Seven quantum particles joined as a network of 12 bonds: bounds from springs

Seven distinguishable particles of mass 1, except that numbers 3 and 6 have mass 10, move in the three-dimensional continuum at zero total momentum. They are bonded along 12, 15, 23, 25, 26, 34, 35, 36, 37, 46, 56, 67, and H = Σpᵢ²/2mᵢ + Σ_bonds v(r), with ħ = 1. Bound the ground-state energy E for v = −1/r and v = r.

Bounds are rounded outwards (lower ones down, upper ones up), and the constants in their formulas in the safe direction. Percentages come from the printed numbers.

If the kinetic energy is at least Σap², with each p conjugate to its bond, then E is at least the sum of the lowest levels e(a) of ap² + v. The naive split divides each particle's 1/2m equally among its bonds. Any springs kr²/2 on the bonds give a split that wastes nothing: if their ground state has ⟨r²⟩ = (3/2)D on a bond, then a = kD²/2 and p = Σₗ⟨rₗ·r⟩pₗ/⟨r²⟩ (optimized Hall–Post). In the tables D, a and e are rounded down in turn, and sums count each bond of a row. For k = 1 the normal modes' z = ω² solve (5z − 3)(z − 2)(z − 5)(5z³ − 37z² + 80z − 50) = 0, and are 0.6000, 1.107, 2, 2.216, 4.077, 5, so Σω = ΣD ≈ 8.985.
bonds | naive a | D | a
12, 15 | 1/4 + 1/8 = 3/8 | 1.05856 | 0.56027
23, 26, 35, 56 | 1/8 + 1/100 = 27/200 | 0.64026 | 0.20496
25 | 1/8 + 1/8 = 1/4 | 0.89442 | 0.39999
34, 37, 46, 67 | 1/100 + 1/4 = 13/50 | 0.78848 | 0.31085
36 | 1/100 + 1/100 = 1/50 | 0.25819 | 0.03333

For v = −1/r, scaling gives e(a) = −0.25/a. The best springs obey k ∝ 1/D^(3/2), solved by iteration (0.06 s) and rounded.
bond | naive e | e at k = 1 | tuned k | D | a | e
12 (×2) | −0.667 | −0.447 | 0.01 | 9.1067 | 0.4146 | −0.603
23 (×4) | −1.852 | −1.220 | 0.063 | 2.6933 | 0.2284 | −1.095
25 | −1.000 | −0.626 | 0.029 | 4.5407 | 0.2989 | −0.837
34 (×4) | −0.962 | −0.805 | 0.036 | 3.9215 | 0.2768 | −0.904
36 | −12.500 | −7.501 | 1 | 0.4265 | 0.0909 | −2.751
Summing over bonds gives E ≥ −26.090 (naive), −17.121 (k = 1) and −12.790 (tuned k). Parabolas α + 14.6 kr²/2 that touch v lie above it, so envelope theory gives Σα + (3/2)Σω ≤ −17.049 + 2.976 × √14.6, and E ≤ −5.677. A Gaussian with variances sD has ⟨H⟩ ≤ 0.74395/s − 5.6811/√s, so E ≤ −10.845 at s = 0.0686. Write it as exp(−ρ²/4s). Any function of this hyperradius ρ sees at most −0.16533∇² − 23.082/ρ in 18 dimensions, the operator that reproduces those terms, so E ≤ −11.150.
Thus −12.790 ≤ E ≤ −11.150. Relative to the best upper bound, the three splits fall short by 134%, 54% and 15%, and the envelope misses by 49%. Tuning the springs closes 73% of the gap left at k = 1.

For v = r, scaling gives e(a) ≥ 2.3381 a^(1/3). The best springs obey k ∝ 1/√D, solved by iteration (0.06 s) and rounded.
bond | naive e | e at k = 1 | tuned k | D | a | e
12 (×2) | 1.686 | 1.92750 | 0.44 | 1.55806 | 0.53406 | 1.89696
23 (×4) | 1.199 | 1.37854 | 0.6 | 0.84208 | 0.21272 | 1.39572
25 | 1.472 | 1.72271 | 0.5 | 1.23091 | 0.37878 | 1.69170
34 (×4) | 1.492 | 1.58384 | 0.54 | 1.06154 | 0.30425 | 1.57255
36 | 0.634 | 0.75244 | 1 | 0.30570 | 0.04672 | 0.84210
Summing over bonds gives E ≥ 16.242 (naive), 18.17967 (k = 1) and 18.20080 (tuned k). Parabolas α + 1.68 kr²/2 that touch v lie above it, so envelope theory gives Σα + (3/2)Σω ≤ 6.435 + 9.910 × √1.68, and E ≤ 19.280. A Gaussian with variances sD has ⟨H⟩ ≤ 2.4774/s + 19.071 √s, so E ≤ 18.254 at s = 0.407. Functions of its hyperradius see at most −0.55054∇² + 4.5580 ρ in 18 dimensions, so E ≤ 18.243.
Thus 18.20080 ≤ E ≤ 18.243. Relative to the best upper bound, the three splits fall short by 11%, 0.35% and 0.23%, and the envelope misses by 5.7%. Tuning the springs closes 33% of the gap left at k = 1.